Moment bounds for a dimer of e_g ions with five electrons

The cluster has four orbitals and five electrons, with model parameters in eV:
- ions A and B: orbitals z² and x²−y² at ε = 0, with x²−y² raised by 0.5; U = 1.5, J = 0.3
Each atom has Σ εᵢnᵢ + U Σ nᵢ↑nᵢ↓, plus Kanamori's (U − 5J/2)nᵢnⱼ − 2J Sᵢ·Sⱼ + J(c†ᵢ↑c†ᵢ↓cⱼ↓cⱼ↑ + h.c.) for each pair of its orbitals. The hopping −t Σσ (c†ᵢσ cⱼσ + h.c.) has t = 1 for A(z²)–B(z²).

E(S) is this finite model's lowest energy with total spin S, measured from 4.6 eV, the rounded minimum without hopping. Do high-degree operators on single atoms or bilinears between atoms give the better lower bound?

Bounds are rounded outwards (lower ones down, upper ones up, after a tiny safety margin that can shift even round values). Gaps and percentages come from the printed numbers, and those marked ≤ are rounded up.

Writing n(s) for n electrons with spin s, the interacting atoms have these lowest energies at and near their fillings:
- A and B: 1(1/2) at 0; 2(0) at 1.417; 2(1) at 1.1; 3(1/2) at 3.5; 4(0) at 7

Without hopping, a lowest state has 2(1) on A and 3(1/2) on B, at 1.1 + 3.5. With it, numerical eigenvectors give E(1/2) ≤ −0.87898 and E(3/2) ≤ −0.99999. For certified lower bounds we minimize ⟨H⟩ over symmetric moments that make ⟨X†Y⟩ positive semidefinite for X and Y in one list for the whole cluster, in a state annihilated by Σnᵢ − 5, by the total Sᶻ − S and S⁺, and by operators that lead to an impossible sector. The list always has 1, c, c† and the bilinears within each atom.

One route adds the bilinears between atoms, which gives the D, Q and G conditions. The other makes each interacting atom's density matrix positive, and adds the spin-½ parts of its cubic operators c†cc and quintic ones c†c†ccc, with adjoints, in which just one orbital, a hopping one, appears an odd number of times. For example, with A's orbitals numbered in order, the commutator of c₁↑ with that atom's energy is 1.5n₁↓c₁↑ + 0.6n₂↑c₁↑ + 0.9n₂↓c₁↑ − 0.3S⁻₂c₁↓ + 0.3c†₁↓c₂↓c₂↑. Spin dressing adds Sᶻc↑ + S⁻c↓, with an ion's spin and another atom's hopping electron.

constraints | moments for each S | seconds | E(1/2) ≥ | E(3/2) ≥ | gap/|E(1/2)|
atomic density matrices | 35, 35 | 0.2 | −1.501 | −1.00001 | 71%
those + cubic | 63, 63 | 0.3 | −1.099 | −1.00001 | 25%
those + cubic + quintic | 123, 123 | 0.6 | −1.084 | −1.00001 | 23%
DQG | 40, 40 | 0.2 | −0.8966 | −1.00001 | 2.0%
DQG + atomic density matrices | 45, 45 | 0.3 | −0.8966 | −1.00001 | 2.0%
both routes | 125, 125 | 0.8 | −0.87900 | −1.00001 | ≤0.01%
both + spin dressing | 143, 143 | 0.9 | −0.87899 | −1.00001 | ≤0.01%

For the doublet, which hopping takes down to −0.879 eV, the atomic route leaves 12 times the gap that DQG does. The trial states put the doublet 121.01 meV above the quartet, and the table proves at least 121 meV. These are some uncertified optimal moments for S = 1/2, each rounded on its own, where a hop is Σσ (c†c + h.c.).

mean of | first row | with cubic | DQG | last row | trial state, symmetrized
electrons in A(z²) | 1.000 | 1.397 | 1.283 | 1.500 | 1.500
electrons in A(x²−y²) | 1.500 | 1.103 | 1.217 | 1.000 | 1.000
spin squared on A | 1.375 | 1.372 | 1.133 | 1.214 | 1.214
hop A(z²)–B(z²) | 2.000 | 1.204 | 1.310 | 0.975 | 0.975
spin product of A and B | −1.000 | −0.997 | −0.758 | −0.839 | −0.839

Scaling every hopping changes the comparison as follows, leaving out S = 3/2 (within 1 meV throughout).

S | factor | E(S) ≤ | with cubic | gap | DQG | gap
1/2 | 0.25 | −0.17696 | −0.2501 | 41% | −0.17697 | ≤0.01%
1/2 | 0.5 | −0.39999 | −0.501 | 25% | −0.40001 | ≤0.01%
1/2 | 2 | −2.7357 | −2.7680 | 1.2% | −2.7394 | 0.14%
1/2 | 4 | −6.6722 | −6.6760 | 0.057% | −6.6736 | 0.021%